An exciton in a polarizable monolayer in a magnetic field

The Rytova–Keldysh attraction with screening length r₀ = 10 is v = ∫₀^∞ e^(−t) dt/√(r² + 100t²). In excitonic units the relative motion in the continuum plane has H = −½∇² + V, with V = −v + 0.005r² for equal masses and zero pseudomomentum in a field B = 0.2. Enclose E, the lowest level with angular momentum m = 0.

Bounds are rounded outwards (lower ones down, upper ones up), and coefficients so as to lower each tangent and raise the parabola. Gaps and percentages come from the printed numbers.

Near 0, v ≈ 0.1 ln(11.23/r) + 0.01r, and far out v ≈ 1/r − 100/r³. Since V ≥ −1/r, the Coulomb level with no nodes, n = 1/2, gives E ≥ −1²/(2·0.5²) = −2. V is convex in 1/r, so it lies above its tangent at r = 1.5, −0.0929 − 0.1657/r. Hence E ≥ −0.0929 − 0.1657²/(2·0.5²) ≥ −0.1479. V is concave in r², so it lies below the parabola −0.2085 + 0.01101r² that touches at r = 2.6. Its frequency is ω = √0.02202, so E ≤ −0.2085 + ω ≤ −0.0601.

The positive function ψ = (r + 8.5)^(11.9) exp(−1.485r) has
  Hψ/ψ = V − 1.1026125 + 0.0425/r + 18.3715/(r + 8.5) − 64.855/(r + 8.5)².
Interval arithmetic shows that this exceeds −0.094 everywhere, so by Barta's theorem E does too.
Some values, each from the unrounded v:
r | r·v | V | tangent | parabola | Hψ/ψ
0.07 | 0.0356 | −0.508 | −2.46 | −0.208 | 0.257
0.2 | 0.0809 | −0.405 | −0.921 | −0.208 | −0.0398
0.6 | 0.179 | −0.297 | −0.369 | −0.205 | −0.0929
1 | 0.251 | −0.246 | −0.259 | −0.197 | −0.0909
2 | 0.379 | −0.170 | −0.176 | −0.164 | −0.0897
3 | 0.470 | −0.112 | −0.148 | −0.109 | −0.0928
6 | 0.637 | 0.0739 | −0.121 | 0.188 | −0.0631
10 | 0.755 | 0.425 | −0.109 | 0.893 | 0.130

Temple's E ≥ ⟨H⟩ − variance/(ρ − ⟨H⟩) needs a floor ρ under all but one level of m = 0. The tangent at r = 3.5, with n = 3/2, gives 0.1156 − 0.6962²/(2·1.5²) ≥ 0.0078. Counting nodes in a staircase below V gives ρ = 0.153. The trial φ = (1 + 0.66r)exp(−0.66r) has Hφ = (0.4356 − 0.143748r)exp(−0.66r) + Vφ, so ⟨H⟩ ≈ 0.0726 − 0.1966 + 0.0383 = −0.0857, the first term being kinetic, with variance 0.00109. Subtracting 0.00109/0.239 gives E ≥ −0.0903.

Lehmann's and Ritz's bounds from (1 + αr)exp(−αr), with a geometric sequence of α chosen afresh in each row. The moments (uncertified) are Ritz's, and the variance is that of the mixture with the highest Temple bound. Gaps are relative to the last ⟨v⟩.
functions | first α | ratio | ⟨r⟩ | ⟨v⟩ | variance | lower | upper | gap/⟨v⟩ | seconds, given the α
1 | 0.66 | – | 2.36 | 0.197 | 0.0011 | −0.0903 | −0.0857 | 0.023 | 0.2
2 | 0.46 | 1.2 | 2.31 | 0.197 | 7.9e-4 | −0.0890 | −0.0871 | 0.0096 | 0.03
3 | 0.88 | 1.3 | 2.28 | 0.197 | 9.0e-5 | −0.08819 | −0.08783 | 0.0018 | 0.04
5 | 0.7 | 1.2 | 2.27 | 0.197 | 2.9e-5 | −0.088036 | −0.087958 | 4.0e-4 | 0.06
8 | 0.9 | 1.2 | 2.27 | 0.197 | 2.8e-6 | −0.0879757 | −0.0879694 | 3.2e-5 | 0.1
12 | 0.9 | 1.2 | 2.27 | 0.197 | 6.1e-7 | −0.0879711 | −0.0879696 | 7.6e-6 | 0.1
17 | 0.7 | 1.2 | 2.27 | 0.197 | 8.8e-8 | −0.08797002 | −0.08796966 | 1.8e-6 | 0.2

So −0.08797002 ≤ E ≤ −0.08796966. Half of the variance comes from r < 6.0 with one function, and from r < 0.0082 with 17. Relative to ⟨v⟩, the earlier lower bounds fall short of the best upper one by 971% (Coulomb), 30% (tangent) and 3.1% (Barta).

Varying B:
B | tangent | parabola | lower | upper
0.07 | −0.1589 | −0.0964 | −0.12466 | −0.12464
0.14 | −0.154 | −0.0791 | −0.10704 | −0.10702
0.2 | −0.1479 | −0.0601 | −0.08798 | −0.08796
0.28 | −0.1378 | −0.0315 | −0.05940 | −0.05937
0.56 | −0.0938 | 0.0824 | 0.05442 | 0.05445